Nucleation of superconductivity at a surface in a reversing magnetic field

The linearized Ginzburg–Landau operator H = −∂²/∂x² + (−i∂/∂y − A(x))² acts in the continuum half-plane, with ∂ψ/∂x = 0 at x = 0. The field B = A′ is 0.5 for 0 < x < 1, −2 for 1 < x < 2 and 1 for x > 2, and A(0) = 0. Enclose E, the bottom of the spectrum.

Bounds are rounded outwards (lower ones down, upper ones up), and the least values of G and the parabolas' minima are rounded down. Gaps come from the printed numbers.

Here A = ½x, −2x + 2.5 and x − 3.5 in turn. For ψ = e^(iky)f(x), the potential for f is (A − k)², with lowest level E(k).

From above, take f = 15 + 2x − x² on 0 < x < 5, and 0 elsewhere.
x | ∫f² | ∫f′² | ∫Af² | ∫A²f²
0 to 1 | 3683/15 | 4/3 | 3761/60 | 8849/420
1 to 2 | 3683/15 | 4/3 | −3527/30 | 57689/420
2 to 5 | 1503/5 | 84 | −189 | 32967/140
The best k is ⟨A⟩ ≈ −0.3081, with energy 0.1095 + 0.4976 − 0.0949, so E ≤ 0.513.

At k = 0, for any continuous F, expanding ∫(f′ + Ff)² ≥ 0 bounds E(k) by the least of G = F′ − F² + A².
x | F | G | least
0 to 0.25 | 0.32x | 0.32 + 0.1476x² | 0.320
0.25 to 0.5 | 0.32x | 0.32 + 0.1476x² | 0.329
0.5 to 0.75 | 0.02 + 0.28x | 0.2796 − 0.0112x + 0.1716x² | 0.316
0.75 to 1 | 0.05 + 0.24x | 0.2375 − 0.024x + 0.1924x² | 0.327
1 to 1.25 | −0.19 + 0.48x | 6.6939 − 9.8176x + 3.7696x² | 0.311
1.25 to 1.5 | −0.19 + 0.48x | 6.6939 − 9.8176x + 3.7696x² | 0.301
1.5 to 1.75 | −0.01 + 0.36x | 6.6099 − 9.9928x + 3.8704x² | 0.329
1.75 to 2 | 1.18 − 0.32x | 4.5376 − 9.2448x + 3.8976x² | 0.295
2 to 2.25 | 2.94 − 1.2x | 2.4064 + 0.056x − 0.44x² | 0.304
2.25 to 2.5 | 1.77 − 0.68x | 8.4371 − 4.5928x + 0.5376x² | 0.315
2.5 to 2.75 | 0.67 − 0.24x | 11.5611 − 6.6784x + 0.9424x² | 0.322
2.75 to 3 | −0.21 + 0.08x | 12.2859 − 6.9664x + 0.9936x² | 0.329
above 3 | −1.77 + 0.6x | 9.7171 − 4.876x + 0.64x² | 0.429
The boundary term has the right sign, as F(0) = 0 ≥ 0, so E(0) ≥ 0.295, against an uncertified estimate of 0.427.

Outside −4 ≤ k ≤ 3, |A − k| ≥ 2.5 for 0 ≤ x ≤ 2. Any zero of A − k then has 2.5 magnetic lengths of uniform field on each side. Cut out with Neumann ends, that oscillator starts above 0.98|B|, and the potential is higher everywhere else, so E(k) ≥ 0.98. In between, E(k) − k² is a minimum of functions linear in k, so it's concave and lies above its chords. Fine step potentials bound E(k) at each node:
k | E(k) ≥ | parabola below E back to the last node (rounded) | its minimum
−4 | 10.251 | – | –
−1 | 0.775 | k² + 1.8413k + 1.6163 | 0.775 at −1
−0.3 | 0.464 | k² + 0.8557k + 0.6307 | 0.447 at −0.43
−0.09 | 0.429 | k² + 0.2233k + 0.4410 | 0.428 at −0.11
0 | 0.427 | k² + 0.0678k + 0.4270 | 0.425 at −0.034
0.5 | 0.614 | k² − 0.1260k + 0.4270 | 0.423 at 0.06
1.4 | 0.999 | k² − 1.4722k + 1.1001 | 0.558 at 0.74
2.2 | 0.999 | k² − 3.6000k + 4.0790 | 0.839 at 1.80
3 | 0.999 | k² − 5.2000k + 7.5990 | 0.839 at 2.60
The weakest stretch, 0 to 0.5, gives E ≥ 0.423.

Finite elements at k = −0.02 give E ≤ 0.426984. Adding nodes where the bound is weakest, with each E(k) bounded to five places:
nodes | weakest k | lower | gap/max abs(B) | seconds
2 | 0.16 | −7.1 | 3.8 | 0.5
4 | −0.77 | −0.17 | 0.30 | 0.8
7 | 2.20 | 0.359 | 0.034 | 1
11 | −0.02 | 0.42683 | 7.7e-5 | 2
12 | −0.04 | 0.426913 | 3.6e-5 | 2
With 12 nodes, the parabolas stay above the unrounded upper bound outside [−0.09, 0], so any minimizing k lies there.

At k = −0.02, ⟨x⟩ ≈ 1.06, ⟨(A − k)²⟩ ≈ 0.257 and E″ ≈ 1.1, and the regions hold 0.5906, 0.2708 and 0.1386 of the state (uncertified). The band dips at least 0.573 below the bulk Landau level 1.